Local-energy lower bounds in the M = 0⁺ sector of charges −3, −1, +4 with masses 1, 1, 2 in a plane

Particles 1, 2 and 3 have charges −3, −1, +4 and masses 1, 1, 2, and move in a continuous plane, with 1/r potentials. With ħ = 1,
H = p₁²/2 + p₂²/2 + p₃²/4 − 12/r₁ − 4/r₂ + 3/r₁₂,
where r₁ and r₂ are measured from particle 3 and p₃ = −p₁ − p₂.
The M = 0⁺ sector has angular momentum 0 and even parity under reflection. Its continuum starts at E∞ = −192, the 1s energy of the pair (1, 3), whose reduced mass is 2/3. Bound the bottom E₁ of its spectrum from below without knowing any higher level, with gaps relative to the binding energy B = E∞ − E₁.

Bounds and the final range are rounded outwards (lower ends down, upper ends up). Gaps come from the printed numbers.

Barta's inequality. Take φ = exp(−S), which needn't be normalizable. Writing ψ = φf gives ⟨H⟩ = ∫ |φ|² Σᵢ|∇ᵢf|²/(2mᵢ) + ⟨Hφ/φ⟩, so E₁ is at least the infimum of the local energy Hφ/φ = V + Σᵢ(ΔᵢS − |∇ᵢS|²)/(2mᵢ). The poles of the potential V cancel if S's slope in each distance is exactly that pair's reduced mass times its attraction, divided by ½ (in a plane), here (2/3) × 12/0.5, (2/3) × 4/0.5 and −0.5 × 3/0.5. That gives S₀ = 16r₁ + (16/3)r₂ − 3r₁₂ and, with θᵢ the angle at particle i,
Hφ/φ = −667/3 + 48 cos θ₁ + 16 cos θ₂ − (128/3) cos θ₃.
This is least on a straight line, since a stationary triangle would need all three cosines' coefficients to share a strict sign. With particle 1, 2 or 3 in the middle it is −297, −233 or −347/3, so E₁ ≥ −297. Dropping the repulsion and p₃² gives −320, which is worse. From above, 140 Hylleraas terms give E₁ ≤ −193.897, which sets the scale B ≈ 1.897.

Cubic corrections. Take S = S₀ + P/(ℓ² + r₁² + r₂²) with ℓ = 0.1, where the cubic P leaves those slopes unchanged wherever two particles meet. Hφ/φ is concave in P, so the best P solves a convex problem. Its terms were dropped one at a time, always the one least missed on a sample of triangles. The table admits them in the reverse order, and gives the best bound so far:
term added | E₁ ≥ | gap/B
r₁₂² | −297 | 54
r₂(r₁² − r₁₂²) | −264.8 | 37
r₁³ | −236.6 | 23
[r₁r₂(r₁ + r₂ − r₁₂) + r₁₂(r₁² + r₂²)/2] | −234.2 | 21
r₁(r₂² − r₁₂²) | −232.4 | 20
r₁₂³ | −228.1 | 18
r₁₂(r₁² − r₂²) | −224.3 | 16
r₂² | −220 | 14
r₂³ | −219.2 | 13
r₁² | −218.9 | 13
With all the terms, ℓ = 0.02 gives −232.3, ℓ = 0.05 gives −222.6, ℓ = 0.3 gives −229.5 and ℓ = 0.6 gives −246.8.

Certificates. Clearing denominators turns Hφ/φ − E into a polynomial of degree 11, and its Bernstein coefficients are checked to be nonnegative on boxes of size and shape that cover all triangles, however large. With P's coefficients rounded, which can cost a little,
P = 0.24r₁₂² − 2.3r₂(r₁² − r₁₂²) proves E₁ ≥ −267.4;
P = 0.22r₁₂² − 1.9r₁³ − 1.4r₂(r₁² − r₁₂²) proves E₁ ≥ −237.7;
P = 0.13r₂² + 0.15r₁₂² − 4.2r₁³ − 1.4r₁₂³ − 2r₁(r₂² − r₁₂²) − 4.2r₂(r₁² − r₁₂²) + 1.7r₁₂(r₁² − r₂²) + 3.8[r₁r₂(r₁ + r₂ − r₁₂) + r₁₂(r₁² + r₂²)/2] proves E₁ ≥ −220.9. On a few triangles, the local energy of S₀ compares as follows with that for the last P, whose three parts use the unrounded slopes:
r₁, r₂, r₁₂ | Hφ/φ for S₀ | S's three slopes | V | terms linear in S | quadratic term | Hφ/φ
0.03, 0.06, 0.06 | −207 | 15.5, 6.52, −0.418 | −417 | 463 | −221 | −175
0.03, 0.15, 0.12 | −297 | 15.7, 5.22, 0.945 | −402 | 423 | −237 | −216
0.06, 0.03, 0.03 | −233 | 13.8, 6.10, −1.19 | −233 | 325 | −205 | −113
0.06, 0.09, 0.12 | −165 | 14.4, 6.26, 1.11 | −219 | 210 | −192 | −201
0.06, 0.3, 0.3 | −206 | 15.5, 3.95, 1.85 | −203.3 | 199.7 | −207.5 | −211.1
0.09, 0.12, 0.15 | −181 | 13.4, 5.89, 1.51 | −146.7 | 130.4 | −181.6 | −197.9
0.12, 0.15, 0.03 | −297 | 12.9, 7.23, −2.03 | −26.7 | 52.4 | −226.1 | −200.4
0.15, 0.06, 0.12 | −211 | 11.7, 6.26, 1.31 | −122 | 164 | −170 | −128

What holds the cubic bound down at ℓ = 0.1. The dual optimum (uncertified) is a distribution over the triangles where Hφ/φ is least. Each row merges nearby triangles and shows the heaviest:
weight | r₁, r₂, r₁₂
44% | 0.060, 0.145, 0.186
17% | 0.0391, 0.0391, ≈ 0 (flat)
16% | infinitely large, as ≈ 0 : 1.00 : 1.00 (flat)
14% | infinitely large, as 1.00 : 1.00 : ≈ 0 (flat)
6% | 0.003, 0.114, 0.111 (flat)
3% | 0.0874, ≈ 0, 0.0874 (flat)
< 1% | all others

Higher degrees. Take S = S₀ + P/(ℓ² + r₁² + r₂²)ⁿ, with P of degree 2n + 1 and ℓ from a coarse scan:
n | coefficients | ℓ | E₁ ≥ | gap/B | seconds
1 | 10 | 0.1 | −218.9 | 13 | 2
2 | 40 | 0.08 | −196.46 | 1.4 | 7
3 | 98 | 0.1 | −194.359 | 0.24 | 40
So −194.359 ≤ E₁ ≤ −193.897. The binding energy lies between 1.897 and 2.359.